Boundary terms in a cluster bound for the Hubbard model on a chain with 8-rings and six sites per cell at n = 1

Spin-½ electrons move on an infinite one-dimensional lattice with sites A, B, C, D, E and F in each cell. Each cell's bonds, with the far end's cell offset in brackets, are of three types:
  α: A–B, C–F
  β: B–D, E–F, A–D(1), E–C(1)
  γ: D–E
Coordination numbers are 2 for A, B, C and F, and 3 for D and E.

  H = −Σ_bonds t T_ij + Σ_sites (U/2) q_i²,

with T_ij = Σ_σ (c†_iσ c_jσ + h.c.) and q_i = n_i − 1. Here t = 1 and U = 5. There is n = 1 electron per site, and e is the ground-state energy per site.

Take the cluster A0 B0 D0 E0 C1, with sites numbered 1 to 5 in that order. Sites are named by position, so B1 is site B of cell 1. Which equalities between the means of equivalent operators raise its lower bound on e most, starting from equal weights?

Bounds are rounded outwards (lower ones down, upper ones up). Gaps and percentages come from the printed numbers.

Averaging a ground state over the lattice's symmetries keeps its energy and gives equivalent terms equal means. The equivalent sites are A ~ B ~ C ~ F and D ~ E. So if a cluster operator h has the same total coefficient, for each type of term, as one cell of H, then 6e = ⟨h⟩, which is at least the lowest level λ of h over all sectors of particle number and Sᶻ. Particle–hole symmetry makes a chemical potential unnecessary. A cluster's means refer to the lowest state of h, or to a mixture if there are several. The cluster has the bonds α 12, β 23 45, γ 34. Equal weights give
  h = −2(T_12 + T_23 + T_45) − T_34 + (10/3)(q_1² + q_2² + q_5²) + 2.5(q_3² + q_4²),
and e ≥ −0.8572. The largest sector has 100 states. Some of the means that should agree are (uncertified)
  q_1² 0.142, q_2² 0.257, q_5² 0.206;
  q_3² 0.191, q_4² 0.224;
  T_23 1.216, T_45 1.577.

Upper bounds come from trial states. Uncorrelated sites, filled at random so as to minimize just the on-site terms, have energy 0. A Hartree–Fock state in a doubled cell (local spins up to 0.42, hardly any net spin) gives e ≤ −0.4408. Matrix-product states of bond dimension 16, 40 and 100 give e ≤ −0.5215, −0.5318 and −0.5351. A gap is the distance from a lower bound to −0.5351, relative to the energy 0.5351 gained over the uncorrelated sites.

If operators O₁ and O₂ are equivalent in the lattice, a multiple of O₁ − O₂ may be added to h, and the best one forces ⟨O₁⟩ = ⟨O₂⟩. We write S_i for the spin at i, X_ij = Σ_σ (c†_iσ c_jσ + h.c.)(n_i,−σ − ½), Y_ij = Σ_σ (c†_iσ c_jσ + h.c.)(n_i,−σ − n_j,−σ)² and S_ij = ½ c†_i σ c_j + h.c. (σ being the Pauli matrices). For the five types of operator whose means disagree most, among simple ones on up to three orbitals, imposing just the most violated relation gives
  Y_45 − Y_23, with mean 0.459: e ≥ −0.8381;
  T_45 − T_23, with mean 0.361: e ≥ −0.8448;
  S_2·S_3 − S_4·S_5, with mean 0.207: e ≥ −0.8268;
  q_2² T_45 − q_5² T_23, with mean 0.153: e ≥ −0.8378;
  q_2² − q_1², with mean 0.115: e ≥ −0.8243.
Each step below makes such trials and keeps the best, reoptimizing all coefficients. An arrow is a translation, and ~ another symmetry.
step | O₁ | O₂ | their sites | ⟨O₁⟩, ⟨O₂⟩ before | both after | lower bound | its rise as a share of the starting gap
1 | q_2² | q_1² | B0 ~ A0 | 0.257, 0.142 | 0.222 | −0.8243 | 10%
2 | Y_45 | Y_23 | E0 C1 ~ B0 D0 | 1.525, 0.720 | 1.092 | −0.7664 | 18%
3 | q_1² | q_5² | A0 ~ C1 | 0.238, 0.121 | 0.205 | −0.7438 | 7.0%
4 | X_51 | X_15 | C1 A0 ~ A0 C1 | 0.008, −0.147 | −0.071 | −0.7395 | 1.3%
5 | S_3·S_24 | S_4·S_35 | D0 B0 E0 ~ E0 D0 C1 | −0.184, −0.260 | −0.211 | −0.7366 | 0.9%
6 | X_53 | X_24 | C1 D0 ~ B0 E0 | 0.038, −0.004 | 0.006 | −0.7345 | 0.7%
7 | q_3² S_4·S_5 | q_4² S_2·S_3 | D0 E0 C1 ~ E0 B0 D0 | −0.076, −0.088 | −0.081 | −0.7340 | 0.2%
8 | S_2·S_35 | S_5·S_24 | B0 D0 C1 ~ C1 B0 E0 | 0.093, 0.088 | 0.090 | −0.7339 | 0.03%
9 | S_4·S_5 | S_2·S_3 | E0 C1 ~ B0 D0 | −0.421, −0.425 | −0.422 | −0.7339 | 0%

At step 3 the largest mismatch, 0.157 between S_2·S_3 and S_4·S_5, would have gained 0.0103, against 0.0226 for the one kept. Steps 2, 4, 5, 6, 7, 8 and 9 bring in operators that h did not contain. Rounded to three decimals, the final certificate adds to h
  5.747(q_2² − q_1²) + 1.065(Y_45 − Y_23) + 2.749(q_1² − q_5²) + 0.404(X_51 − X_15) + 0.665(S_3·S_24 − S_4·S_35) + 0.411(X_53 − X_24) + 0.347(q_3² S_4·S_5 − q_4² S_2·S_3) + 0.059(S_2·S_35 − S_5·S_24) + 0.081(S_4·S_5 − S_2·S_3).
With 0, 1, 2, … electrons the lowest levels are about 15.00, 4.97, −0.31, −3.66, −4.403, −4.403, −4.403, −3.66, −0.31, 4.97, 15.00. The proved minimum gives e ≥ −4.4034/6 = −0.7339.

Optimizing the weights of H's terms imposes 4 relations and gives −0.7406. Whole families, with P_ij = c†_i↑ c†_i↓ c_j↓ c_j↑ + h.c. and R_kij = c†_k↑ c†_k↓ (c_i↓ c_j↑ + c_j↓ c_i↑) + h.c., add to that:
family | more relations | lower bound | share of that gap closed
+ X_ij | 3 | −0.7366 | 1.9%
+ q_k² S_i·S_j | 6 | −0.7379 | 1.3%
+ S_i·S_j | 2 | −0.7381 | 1.2%
+ P_ij | 2 | −0.7389 | 0.8%
+ q_i q_j | 2 | −0.7390 | 0.8%
+ q_k² T_ij | 4 | −0.7393 | 0.6%
+ R_kij | 2 | −0.7396 | 0.5%
+ q_i² q_j² | 2 | −0.7400 | 0.3%
+ q_k T_ij | 2 | −0.7401 | 0.2%
+ S_k·S_ij | 2 | −0.7403 | 0.1%
+ Y_ij | 1 | −0.7404 | 0.1%
+ the families on up to two orbitals together | 12 | −0.7340 | 3.2%
+ the families on up to three orbitals together | 28 | −0.7337 | 3.4%
The first eight families' largest mismatches at the optimized weights are X_51 −0.050 against X_15 −0.107; q_5² S_3·S_4 −0.009 against q_2² S_3·S_4 −0.025; S_4·S_5 −0.417 against S_2·S_3 −0.454; P_45 0.140 against P_23 0.129; q_2 q_3 −0.129 against q_4 q_5 −0.140; q_2² T_34 0.147 against q_5² T_34 0.130; R_324 0.183 against R_435 0.168; q_4² q_5² 0.141 against q_2² q_3² 0.133.
The last row took 0.2 s from a warm start, and the nine chosen relations reach 99.8% of its gain over their starting point.

The gap 0.1986 of the best bound splits among the terms of H by the difference of their uncertified means:
term | coefficient per site | mean in the bound | in the best trial state | part of the gap
q_i² on A, B, C and F | 5/3 | 0.2036 | 0.1508 | −0.0880
q_i² on D and E | 5/6 | 0.2230 | 0.1853 | −0.0314
T_ij on α bonds | −1/3 | 0.9054 | 0.9569 | −0.0172
T_ij on β bonds | −2/3 | 1.2589 | 0.7496 | 0.3395
T_ij on γ bonds | −1/6 | 0.7067 | 0.7330 | −0.0044
These approximate parts add up to 0.1985.

Result: −0.7337 ≤ e ≤ −0.5351, a gap of 37%. The lower bound comes from adding the families on up to three orbitals together, by a separate certificate that is not shown. The best mean-field energy found, −0.4408, is too high by 0.0943 to 0.2929.